Weighted clusters for the spin-1/2 Heisenberg model on the J₁–J₂ hyperoctagon lattice, J = (−1, 0.6)

Spins 1/2 sit on the infinite J₁–J₂ hyperoctagon lattice. Its 3D cell has four sites (A1 to A4), and A2(0,1,0) is A2 shifted by (0,1,0) cells. Each cell's 18 bonds form two symmetry classes:
class 1, J₁ = −1: A1–A2(0,1,0), A1–A3(0,0,−1), A1–A4, A2–A3(1,0,0), A2–A4, A3–A4 (first neighbours, making a connected net)
class 2, J₂ = 0.6: A1–A2, A1–A2(−1,0,−1), A1–A3, A1–A3(1,1,0), A1–A4(0,1,0), A1–A4(0,0,−1), A2–A3, A2–A3(0,−1,−1), A2–A4(1,0,0), A2–A4(0,−1,0), A3–A4(−1,0,0), A3–A4(0,0,1) (second neighbours, making separate nets)
H = Σ J Sᵢ·Sⱼ counts each bond once, with ħ = 1. Bound the ground-state energy per site, e.

Bounds are rounded outwards (lower ones down, upper ones up), and a tiny safety margin can shift even round values. Unless stated otherwise, gaps and percentages come from the printed numbers.

Let c₁, c₂ be the means of ⟨S·S⟩ over each class. Then e = −1.5 c₁ + 1.8 c₂. Adding angular momenta shows −c₁ ≥ −1/4 on a bond and 3c₂ ≥ −3/4 on a triangle (A1, A2, A3). Multiplying by 1.5 and 0.6 and summing gives e ≥ −0.8250.

Any state bounds e from above. These repeat a unit along the given cell vectors, perhaps with commuting or disjoint gates on top, so that interval arithmetic can evaluate them on the infinite lattice.
optimized unit | repeated by | e ≤
twelve unentangled spins | (1,1,−1) (1,0,1) (0,1,1) | −0.2763
twelve spins with 54 commuting gates exp(−iθSᶻSᶻ), one a bond, in local axes | (1,1,−1) (1,0,1) (0,1,1) | −0.3618
one 16-site cluster | (1,2,1) (1,0,1) (1,0,−1) | −0.3463
one 16-site cluster joined by four 4-site gates | (1,2,1) (1,0,1) (1,0,−1) | −0.3664

For Anderson's cluster bound, spread one cell's total couplings, −6 for c₁ and 7.2 for c₂, over the matching terms in a cluster, to make an operator W. Averaged over its symmetry copies, ⟨W⟩ = 4e in the ground state, so e ≥ λ/4 for its lowest eigenvalue λ. The weights can be tuned, and other terms added with weights that cancel over equivalent places, since neither changes that average. These are six of 50 clusters tried with tuned weights, each the best trade-off of bound and simplicity in its size range, except V, picked as a weaker contrast:
I, A1 with three of its nine neighbours: A1, A4, A2(0,1,0), A3(0,0,−1)
II, A1 with seven of its nine neighbours: A1, A2(0,1,0), A4, A3(0,0,−1), A2, A2(−1,0,−1), A3, A4(0,0,−1)
III, A1 with its nine neighbours: A1, A4, A2(0,1,0), A3(0,0,−1), A2, A3, A4(0,1,0), A4(0,0,−1), A2(−1,0,−1), A3(1,1,0)
IV, a tetrahedron with eight of its 18 neighbours: A1, A2, A3, A4, A1(0,−1,0), A3(1,0,0), A1(0,0,1), A2(−1,0,0), A2(0,1,0), A3(0,0,−1), A1(−1,−1,0), A4(−1,0,0)
V, A1 with three of its nine neighbours and nine further sites: A1, A4, A2(0,1,0), A3(0,0,−1), A1(0,1,0), A1(0,−1,0), A1(0,0,1), A1(0,0,−1), A1(1,1,1), A1(−1,−1,−1), A4(0,1,−1), A2(−1,−1,−1), A3(1,1,1)
VI, a class-1 bond with its twelve neighbours: A1, A2(0,1,0), A4, A3(0,0,−1), A4(0,1,0), A3(1,1,0), A3, A3(0,1,0), A4(0,0,−1), A4(1,1,0), A2, A1(0,1,0), A2(−1,0,−1), A1(1,1,1)

The table has certified lower bounds on e, with the number of free weights in brackets. The gap is from a row's best bound to the best trial state's energy, relative to that energy's magnitude, 0.3664.
cluster | sites | bonds by class | equal weights | tuned weights | added pair terms | added four-site terms | gap | seconds
I | 4 | 3+3 | −0.5751 | none free | none free | none free | 57% | <0.1
II | 8 | 7+9 | −0.5837 | −0.5534 (7) | −0.5416 (9) | −0.5141 (37) | 40% | 0.2
III | 10 | 9+12 | −0.5541 | −0.4944 (3) | none free | −0.4903 (11) | 34% | 0.3
IV | 12 | 11+15 | −0.5417 | −0.4891 (24) | −0.4808 (53) | not run | 31% | 2
V | 13 | 3+15 | −0.8952 | −0.5740 (2) | −0.5685 (5) | −0.5635 (11) | 54% | 2
VI | 14 | 13+18 | −0.5281 | −0.4781 (7) | −0.4717 (15) | not run | 29% | 2
On VI, tuned weights close 31% of the gap from −0.5281 and added pair terms 4.0%. The 12 sites of IV beat the 13 of V by 0.0827.

Number the sites of VI from 1 to 14. Each row's terms share its weight evenly.
for | terms | equal weight | mean in a ground state of that W | tuned weight
c₁ | 1–2 | −6/13 | 0.137 | −1.213
c₁ | 1–3, 1–4, 2–5, 2–6 | −24/13 | 0.009 | −2.825
c₁ | 3–7, 4–9, 5–8, 6–10 | −24/13 | 0.097 | −0.981
c₁ | 3–11, 4–13, 5–12, 6–14 | −24/13 | 0.097 | −0.981
c₂ | 1–5, 1–6, 2–3, 2–4 | 1.6 | −0.042 | 2.06
c₂ | 1–7, 1–9, 2–8, 2–10 | 1.6 | −0.233 | 1.901
c₂ | 1–11, 1–13, 2–12, 2–14 | 1.6 | −0.233 | 1.901
c₂ | 3–4, 5–6 | 0.8 | −0.576 | 0.494
c₂ | 7–11, 8–12, 9–13, 10–14 | 1.6 | −0.250 | 0.844
Equal weights let c₂ be −0.576 on 3–4 but −0.042 on the equivalent 1–5. Tuning gives these two terms the weights 0.25 and 0.52, and both means become −0.204 in a mixture of the tuned W's lowest states. For total Sᶻ = 1, 2, 3, 4, 5, W's lowest levels are −1.9125, −1.9125, −1.9125, −1.8976, −1.8579, and no other sector goes below the least of them. With these rounded weights, interval Cholesky factorization proves W ≥ −1.9125, so e ≥ −0.4782. The table's −0.4781 comes from a separate certificate, with the weights tuned to seven decimals.

That optimum still tells apart operators that the lattice makes equivalent. Added terms equalize the sets (a), (b) and (c) in turn, each the best of up to four tried, using six of the eight further free weights.
set | added terms | mean just before its turn | weight
(a) | S·S on 1–8, 1–10, 2–7, 2–9 | −0.083 | 0.236
(a) | S·S on 3–6, 4–5 | −0.134 | −0.263
(a) | S·S on 3–13, 4–11, 5–14, 6–12 | −0.115 | 0.027
(b) | S·S on 1–12, 1–14, 2–11, 2–13 | −0.096 | 0.236
(b) | S·S on 3–5, 4–6 | −0.180 | −0.262
(b) | S·S on 3–9, 4–7, 5–10, 6–8 | −0.121 | 0.026
(c) | S·S on 3–8, 4–10, 5–7, 6–9 | 0.038 | −0.025
(c) | S·S on 3–14, 4–12, 5–13, 6–11 | 0.038 | −0.026
(c) | S·S on 7–13, 8–14, 9–11, 10–12 | 0.067 | 0.051
The nine earlier weights are now −1.183, −3.371, −0.723, −0.723, 2.152, 1.867, 1.866, 0.459, 0.856. With this rounding, W ≥ −1.9001, so e ≥ −0.4751, a gain of 0.0031. With unrounded weights, the three steps bring 8%, 86% and 6% of the gain. The table's −0.4717 comes from a separate certificate, with all 15 free weights tuned to seven decimals.

The best lower bound is the table's entry for VI with added pair terms, whose certificate isn't printed. So −0.4717 ≤ e ≤ −0.3664, which is 0.0901 to 0.1954 below the unentangled state's −0.2763. Diagonalizing 16 sites with periods (1,1,2) (1,−1,0) (0,1,−1) gives an uncertified −0.4057.
uncertified mean | optimum of cluster VI | best trial state | difference × coefficient in e
c₁ | 0.0723 | 0.0787 | −0.0096
c₂ | −0.2018 | −0.1380 | 0.1148
The last column adds up to 0.1052, which differs from cluster VI's gap of 0.1053 owing to rounding.

Retuning cluster IV, without added terms, at other values of J₂ gives these bounds, beside its uncertified means:
J₂ | e ≥ | c₁ | c₂
0 | −0.3751 | 0.25 | 0.25
0.2 | −0.2531 | 0.11 | −0.14
0.4 | −0.3654 | 0.08 | −0.20
0.8 | −0.6152 | 0.07 | −0.21
1 | −0.7428 | 0.07 | −0.21
1.4 | −0.9997 | 0.07 | −0.21
Used as a trial state at another J₂, the original ground state has energy e + (3c₂)(J₂ − 0.6), which can't be below that row's bound. Since e ≤ −0.3664, J₂ = 1.4 gives c₂ ≥ (−0.9997 + 0.3664)/2.4 ≥ −0.264 and J₂ = 0.2 gives c₂ ≤ (−0.2531 + 0.3664)/(−1.2) ≤ −0.094.